A sum of squares for a multi-spin Ising model in a transverse field on a graph of six sites and ten bonds

Each site has a spin ½ with Pauli matrices X, Y, Z, and a string is a product of these. Enclose the lowest eigenvalue E₀ of
  (a) H = −2Z₁Z₂Z₃ − 2Z₁Z₂Z₄ − Z₁Z₃Z₄Z₅ − Z₁Z₃Z₄Z₆ − Z₂Z₃Z₄Z₅ − Z₂Z₃Z₄Z₆ − 2Z₃Z₅Z₆ − 2Z₄Z₅Z₆ − 2X₁ − 2X₂ − 4X₃ − 4X₄ − 2X₅ − 2X₆
  (b) H = Z₁Z₂Z₃ + Z₁Z₂Z₄ + 3Z₁Z₃Z₄Z₅ + 3Z₁Z₃Z₄Z₆ + 3Z₂Z₃Z₄Z₅ + 3Z₂Z₃Z₄Z₆ + Z₃Z₅Z₆ + Z₄Z₅Z₆ − X₁ − X₂ − X₃ − X₄ − X₅ − X₆

Bounds are rounded outwards (lower ones down, upper ones up). Unless stated otherwise, percentages come from the rounded numbers as printed.

(a) Giving each term its own lowest eigenvalue, E₀ ≥ −28. The aim is to write the energy as a constant plus squares A†A, whose means cannot be negative. H is unchanged by the site permutations (1 5 2 6), (1 2) and (3 4). Average the ground state over the group that these generate, and write ≃ between operators that then have equal means. Then H ≃ −8Z₁Z₂Z₃ − 4Z₁Z₃Z₄Z₅ − 8X₁ − 8X₃. In A†A, two strings with real coefficients leave a cross term only if they commute, and a relative factor i reverses that. Take
  A₁ = 4 − 9Z₁Z₂Z₄ − 2X₄ − iZ₁Z₂Y₃ + 7iZ₁Y₂Z₄ + 2Z₃Z₄ + 2Z₁Z₃Z₅
    A₁†A₁ = 159 − 72Z₁Z₂Z₄ − 16X₄ + 16Z₃Z₄ + 16Z₁Z₃Z₅ − 126X₂ − 36Z₁Z₂Z₃ − 36Z₂Z₃Z₄Z₅ − 28Z₁Y₂Y₄ − 8Z₁Z₃X₄Z₅ − 4Z₁Z₂X₃Z₄ − 4Z₂X₃Z₅ + 8Z₁Z₄Z₅ ≃ 159 − 108Z₁Z₂Z₃ − 16X₃ + 16Z₃Z₄ + 24Z₁Z₃Z₅ − 126X₁ − 36Z₁Z₃Z₄Z₅ − 28Y₁Z₂Y₃ − 8Z₁Z₃X₄Z₅ − 4Z₁Z₂Z₃X₄ − 4Z₁X₃Z₅
  A₂ = 7 − 2Z₁Z₃Z₄Z₆ − 7X₃ − 2iZ₁Z₂Y₃ − 2iZ₃Y₅Z₆ − Z₃Z₄ − 2Z₂Z₃Z₆
    A₂†A₂ = 115 − 28Z₁Z₃Z₄Z₆ − 98X₃ − 14Z₃Z₄ − 28Z₂Z₃Z₆ + 8Z₂X₃Z₄Z₆ + 4Z₁Z₆ + 8Z₁Z₂Z₄ − 28Z₁Z₂Z₃ + 28Y₃Y₅Z₆ + 4Z₁Z₂X₃Z₄ + 8Z₁X₃Z₆ + 4Z₂Z₄Z₆ ≃ 115 − 28Z₁Z₃Z₄Z₅ − 98X₃ − 14Z₃Z₄ − 24Z₁Z₃Z₅ + 8Z₁Z₃X₄Z₅ + 4Z₁Z₅ − 20Z₁Z₂Z₃ + 28Y₁Z₂Y₃ + 4Z₁Z₂Z₃X₄ + 8Z₁X₃Z₅
Let W = A₁†A₁ + A₂†A₂, and compare it with the energy term by term:
operator | coefficient in W | in 16H
Z₁Z₂Z₃ | −108 − 20 = −128 | −128
Z₁Z₃Z₄Z₅ | −36 − 28 = −64 | −64
X₁ | −126 | −128
X₃ | −16 − 98 = −114 | −128
Z₃Z₄ | 16 − 14 = 2 | 0
Z₁Z₃Z₅ | 24 − 24 = 0 | 0
Y₁Z₂Y₃ | −28 + 28 = 0 | 0
Z₁Z₃X₄Z₅ | −8 + 8 = 0 | 0
Z₁Z₂Z₃X₄ | −4 + 4 = 0 | 0
Z₁X₃Z₅ | −4 + 8 = 4 | 0
Z₁Z₅ | 4 | 0
1 | 159 + 115 = 274 | 0
So 16H ≃ W − 274 − 2X₁ − 14X₃ − 2Z₃Z₄ − 4Z₁X₃Z₅ − 4Z₁Z₅. As ⟨W⟩ ≥ 0 and no string's mean exceeds 1 in size, E₀ ≥ (−274 − 2 − 14 − 2 − 4 − 4)/16 = −75/4 = −18.75.

For an upper bound, start from the state with X₁ = X₂ = X₃ = X₄ = X₅ = X₆ = 1. With c = cos θ and s = sin θ, U = exp(iθG/2) has U†PU = cP + i·sPG if P anticommutes with G. Apply U in turn for
  G = Y₄Z₅Z₆, c₁ = 24/25, s₁ = 7/25
  G = Z₁Y₂Z₄, c₂ = 24/25, s₂ = 7/25
  G = Z₁Z₂Y₃, c₃ = 24/25, s₃ = 7/25
  G = Y₃Z₅Z₆, c₄ = 24/25, s₄ = 7/25
Only products of the fixed strings have nonzero means in the starting state, so ⟨Z₁Z₂Z₃⟩ = s₃c₄ + s₁s₂c₃s₄ = 113232/390625, ⟨Z₁Z₂Z₄⟩ = s₂ = 7/25, ⟨Z₁Z₃Z₄Z₅⟩ = ⟨Z₁Z₃Z₄Z₆⟩ = ⟨Z₂Z₃Z₄Z₅⟩ = ⟨Z₂Z₃Z₄Z₆⟩ = 0, ⟨Z₃Z₅Z₆⟩ = s₁s₂s₃c₄ + c₃s₄ = 113232/390625, ⟨Z₄Z₅Z₆⟩ = s₁ = 7/25, ⟨X₁⟩ = ⟨X₂⟩ = c₂c₃ = 576/625, ⟨X₃⟩ = c₃c₄ − s₁s₂s₃s₄ = 357599/390625, ⟨X₄⟩ = c₁c₂ = 576/625, ⟨X₅⟩ = ⟨X₆⟩ = c₁c₄ = 576/625. This gives ⟨H⟩ = −2·(113232/390625) − 2·(7/25) − 2·(113232/390625) − 2·(7/25) − 2·(576/625) − 2·(576/625) − 4·(357599/390625) − 4·(576/625) − 2·(576/625) − 2·(576/625) ≤ −17.0005.

Hence −18.75 ≤ E₀ ≤ −17.0005, a gap of 10% of the trial energy's depth below the spectrum's mean (at 0). Numerically (uncertified) E₀ ≈ −17.4496, so the lower bound has 74% of the slack. Of the unrounded lower bound's slack in the ground state, in shares rounded to add up, the squares in turn hold 19%, 31%, and the leftover terms 50%.

(b) Term by term, E₀ ≥ −22. Average as before. Then H ≃ 4Z₁Z₂Z₃ + 12Z₁Z₃Z₄Z₅ − 4X₁ − 2X₃. Take
  A₁ = 10 + 2Z₁Z₂Z₄ + 6Z₂Z₃Z₄Z₅ − 2X₂ − X₄ − Z₂Z₄Z₅
    A₁² = 146 + 40Z₁Z₂Z₄ + 120Z₂Z₃Z₄Z₅ − 40X₂ − 20X₄ − 20Z₂Z₄Z₅ + 24Z₁Z₃Z₅ − 4Z₁Z₅ − 12Z₃ + 4X₂X₄ ≃ 146 + 40Z₁Z₂Z₃ + 120Z₁Z₃Z₄Z₅ − 40X₁ − 20X₃ + 4Z₁Z₃Z₅ − 4Z₁Z₅ − 12Z₃ + 4X₁X₃
  A₂ = X₁ − 3X₄ + 3iY₄
    A₂†A₂ = 19 − 6X₁X₄ + 18Z₄ ≃ 19 − 6X₁X₃ + 18Z₃
Let W = 3A₁² + 2A₂†A₂:
operator | in W | in 30H
Z₁Z₂Z₃ | 3·40 = 120 | 120
Z₁Z₃Z₄Z₅ | 3·120 = 360 | 360
X₁ | 3·(−40) = −120 | −120
X₃ | 3·(−20) = −60 | −60
Z₁Z₃Z₅ | 3·4 = 12 | 0
Z₁Z₅ | 3·(−4) = −12 | 0
Z₃ | 3·(−12) + 2·18 = 0 | 0
X₁X₃ | 3·4 + 2·(−6) = 0 | 0
1 | 3·146 + 2·19 = 476 | 0
So 30H ≃ W − 476 − 12Z₁Z₃Z₅ + 12Z₁Z₅. Thus E₀ ≥ (−476 − 12 − 12)/30 = −50/3 ≥ −16.6667.

For an upper bound, take the uniform mixture with Z₁Z₂Z₃ = Z₁Z₂Z₄ = Z₂Z₃Z₄Z₅ = Z₁Z₃Z₄Z₆ = Z₂Z₃Z₄Z₆ = −1. Only products of the fixed strings have nonzero means, so ⟨Z₁Z₃Z₄Z₅⟩ = ⟨Z₃Z₅Z₆⟩ = ⟨Z₄Z₅Z₆⟩ = −1, ⟨X₁⟩ = ⟨X₂⟩ = ⟨X₃⟩ = ⟨X₄⟩ = ⟨X₅⟩ = ⟨X₆⟩ = 0. This gives ⟨H⟩ = −1 − 1 + 3·(−1) + 3·(−1) + 3·(−1) + 3·(−1) − 1 − 1 = −16.

Hence −16.6667 ≤ E₀ ≤ −16, a gap of 4.2% of the trial energy's depth below the spectrum's mean (at 0). Numerically E₀ ≈ −16.3309, so the lower bound has 50% of the slack. The squares hold 77%, 19%, and the leftover terms 4%.